A spin-5 Bose gas with collision energies 1, 0, 0, 5, 2, 1: bounds for all particle numbers

N bosons of spin f = 5 share one spatial mode, so each has 11 states. With n_F the number of pairs of total spin F = 0, 2, 4, 6, 8, 10,
H = n₀ + 5 n₆ + 2 n₈ + n₁₀.
Bound the ground-state energy E_N for every N, and the energy per pair e = lim 2E_N/N².

Bounds are rounded outwards (lower ones down, upper ones up), and the certificate's constant and x_F terms down. Gaps and percentages come from the printed numbers.

The energy per pair is linear in the fractions x_F of pairs with each F, and any condensate bounds it from above. In one Zeeman state the x_F are squared Clebsch–Gordan coefficients, and the energies are about 1 for |5⟩, 1.474 for |4⟩, 2.570 for |3⟩, 1.678 for |2⟩, 1.470 for |1⟩ and 1.508 for |0⟩. The lowest has x = (0, 0, 0, 0, 0, 1). Among all superpositions of two Zeeman states, the following have the two lowest interior minima. The state √p |5⟩ + √(1 − p) |−5⟩ has p² + (1 − p)² + (3242/4199) p(1 − p), which is 2910/4199 ≤ 0.6931 at p = 1/2. The state √p |5⟩ + √(1 − p) |−4⟩ has at most p² + (28/19) (1 − p)² + 1.73773 p(1 − p), which is at most 0.9767 at p = 0.822. A search over all 11 amplitudes finds nothing below the best of these, so e ≤ 0.6931, with x ≈ (0.091, 0.262, 0.126, 0.020, 0.001, 0.500).

For k = 1, …, 10, the rank-k multipole's square, N + 2 Σ R_k(F) n_F with the 6j symbol R_k(F) = 11{5 5 F; 5 5 k}, isn't negative. So G_k = Σ R_k(F) x_F ≥ −1/(N − 1), which tends to 0. Minimizing over the x_F under such conditions bounds e from below. Start from e ≥ 0 at x₂ = 1, and each time impose the violated one that gains most. Only the closest runners-up are named, and bounds come from the unrounded minima.
1. G₁ = (−30 x₀ − 27 x₂ − 20 x₄ − 9 x₆ + 6 x₈ + 25 x₁₀)/30 is −0.9 there. Imposing G₁ ≥ 0 gives e ≥ 0.4444, at x₄ = 5/9 and x₁₀ = 4/9. In its place, G₃ (which was −0.45) would give no gain, G₆ (which was −0.38) would give no gain and G₈ (which was −0.45) would give no gain.
2. G₄ = (234 x₀ + 36 x₂ − 107 x₄ + 36 x₆ + 36 x₈ + 36 x₁₀)/234 is −0.186 there. Imposing G₄ ≥ 0 gives e ≥ 0.4853, at x₂ ≈ 0.263, x₄ ≈ 0.252 and x₁₀ ≈ 0.485. In its place, G₇ (which was −0.23) would give 0.4802.
3. G₈ = (41990 x₀ − 18734 x₂ + 6460 x₄ + 14611 x₆ + 2001 x₈ + 25 x₁₀)/41990 is −0.0783 there. Imposing G₈ ≥ 0 gives e ≥ 0.5160, at x₀ ≈ 0.035, x₂ ≈ 0.183, x₄ ≈ 0.301 and x₁₀ ≈ 0.481. In its place, G₆ (which was −0.053) would give 0.5078.
4. G₇ = (−6630 x₀ + 3366 x₂ − 2720 x₄ + 2439 x₆ + 1089 x₈ + 25 x₁₀)/6630 is −0.064 there. Imposing G₇ ≥ 0 gives e ≥ 0.6322, at x₀ ≈ 0.1168, x₂ ≈ 0.2895, x₄ ≈ 0.0783 and x₁₀ ≈ 0.5154.
5. G₉ = (−16796 x₀ + 1938 x₂ + 7752 x₄ + 2109 x₆ + 134 x₈ + x₁₀)/16796 is −0.047 there. Imposing G₉ ≥ 0 gives e ≥ 0.6888, at x₀ ≈ 0.091, x₂ ≈ 0.263, x₄ ≈ 0.126, x₆ ≈ 0.019 and x₁₀ ≈ 0.501. In its place, G₃ (which was −0.054) would give 0.6815.
All 10 now hold. As Σ x_F = 1,
x₀ + 5 x₆ + 2 x₈ + x₁₀ ≥ 0.68879 + 0.34549 G₁ + 6.9101 G₈ + 5.056 G₇ + 1.1974 G₉ + 0.07279 x₈,
so for every N, 0.68879 N(N − 1) − 13.50899 N ≤ 2E_N ≤ (2910/4199) N(N − 1). This certificate is rounded. The unrounded one, which isn't printed, proves the stronger 0.6888.

Unrounded, the best condensate has, for k ≤ 8, G₁ = 0, G₂ ≈ 0.58, G₃ = 0, G₄ ≈ 0.15, G₅ = 0, G₆ ≈ 0.017, G₇ = 0, G₈ ≈ 0.00060. With its energy rounded up to 0.6931, the excess of 0.00431 over 0.68879 comes from the certificate's terms (multiplier times value in the unrounded state), led by 6.9101·0.000595 for G₈ (95%). The other 5% is rounding and smaller terms.

Any q of the bosons have at least the q-particle ground energy, so that energy per pair also bounds e. It can be taken for the plain H, or after subtracting the best multiples of the G_k.
q | levels | e ≥, plain | e ≥, with G_k | gap | time
2 | 6 | 0.0000 | 0.6888 | 0.38% | 1 ms
3 | 18 | 0.3362 | 0.6888 | 0.38% | 0.2 s
4 | 55 | 0.4285 | 0.6888 | 0.38% | 0.6 s
6 | 338 | 0.5439 | 0.6890 | 0.36% | 2 s
Gaps are shares of 11/6 − 0.6931, the gain over the mean pair energy. So 0.6890 ≤ e ≤ 0.6931, with the lower bound from the row q = 6, whose own certificate isn't printed. With the energy capped at that upper bound, the linear program proves that the optimal condensate has 0.088 ≤ x₀ and a spin per boson, √(30 G₁), of at most 0.61.

At finite N, the bounds on E_N are:
N | ≥ (same certificate) | ≥ (linear program at this N) | ≤ (diagonalization) | ≤ (condensate)
5 | −26.9 | 2.8 | 5.5 | 7.0
6 | −30.2 | 4.8 | 8.2 | 10.4
8 | −34.8 | 10.4 | 16.2 | 19.5
9 | −36.0 | 13.8 | 21.6 | 25.0
12 | −35.6 | 27.2 | 40.7 | 45.8